Proving the ground-state spin of a seven-site cluster with 11 bonds as the repulsion varies

The seven sites have one orbital each, and the 11 bonds are 1–2–…–7, 1–4, 2–4, 2–5, 2–7 and 4–7. The Hamiltonian is H = −t Σ hᵢⱼ + Σ εᵢnᵢ + U Σ nᵢ↑nᵢ↓, where hᵢⱼ = Σσ (c†ᵢσ cⱼσ + h.c.) hops along a bond. Here t = 1, so energies are in units of t. The site energy εᵢ is 3 on sites 1 and 3, and 0 elsewhere.

E(S) is the finite model's lowest energy with nine electrons and total spin S. Which spin is lowest at each point of 6 ≤ U ≤ 24?

Lower bounds are rounded down, intervals where the spin is proved are rounded inwards, and those that contain a crossing outwards. Percentages come from the printed intervals.

The one-electron levels are −3.199, −0.610, 0, 1, 1.782, 3 and 4.027, so nine free electrons leave an open shell, with one in the orbital at 1.782. Values on a grid prove nothing in between, but each E is a minimum of functions linear in U, and so is concave. It therefore lies above the chord through any two lower bounds, between their points, and below the straight line ⟨H(U)⟩ of any one trial state, whose slope is that state's number of doubly occupied sites. The lower bounds below come from verified Cholesky factorizations (the numbers of multiplets are 490 for S = 1/2 and 224 for S = 3/2; 0.4 s in all), and the lines from the lowest state at each point, rounded upwards.

U | E(1/2) ≥ | line above E(1/2) | E(3/2) ≥ | line above E(3/2) | other spins ≥
6 | 12.8159 | −0.1397 + 2.1593U | 12.9281 | 0.1464 + 2.1303U | 14.1909
8 | 17.0698 | 0.2599 + 2.1013U | 17.1240 | 0.5331 + 2.0739U | 18.1909
10 | 21.2364 | 0.7156 + 2.0521U | 21.2431 | 0.7622 + 2.0481U | 22.1909
12 | 25.3260 | 0.8645 + 2.0385U | 25.3239 | 0.9161 + 2.034U | 26.1909
13 | 27.3619 | 0.9256 + 2.0336U | 27.3554 | 0.976 + 2.0292U | 28.1909
16 | 33.4460 | 1.0718 + 2.0234U | 33.4273 | 1.1127 + 2.0197U | 34.1909
24 | 49.5758 | 1.3059 + 2.0113U | 49.5339 | 1.3171 + 2.0091U | 50.1909

The lines above E(3/2) from U = 16 and 24 meet at U ≈ 19.283, at a height of 40.0586. The nearest rival chord, under E(1/2), is at 40.0653 there and clears both ends too, so S = 3/2 on that whole interval. Between U = 10 and 12, the chord under E(3/2) minus the line 0.7156 + 2.0521U above E(1/2) goes from 0.0065 to −0.0169, which gives S = 1/2 from 10 up to 10.55. Between U = 12 and 10, the chord under E(1/2) minus the line 0.9161 + 2.034U above E(3/2) goes from 0.0019 to −0.0197, which gives S = 3/2 from 12 down to 11.83. The points were chosen one at a time, each near the middle of a long stretch that was still open. Using every interval's chords and the lines from its two ends, they decide this much:

point added | proved | share of the range left open
6 and 24 | S = 1/2 on (6, 6.89); S = 3/2 on (22.79, 24) | 88%
16 | S = 1/2 on (6, 7.02); S = 3/2 on (15.59, 24) | 48%
12 | S = 1/2 on (6, 7.2); S = 3/2 on (11.97, 12.47) and (14.25, 24) | 36%
10 | S = 1/2 on (6, 7.39) and (9.76, 10.55); S = 3/2 on (11.83, 12.47) and (14.25, 24) | 30%
8 | S = 1/2 on (6, 10.55); S = 3/2 on (11.83, 12.47) and (14.25, 24) | 17%
13 | S = 1/2 on (6, 10.55); S = 3/2 on (11.83, 24) | 7.1%

The doublet and the quartet cross somewhere in 10.55 ≤ U ≤ 11.83. At U = 12 their lines' slopes are 2.0385 and 2.034, so raising U favours the quartet.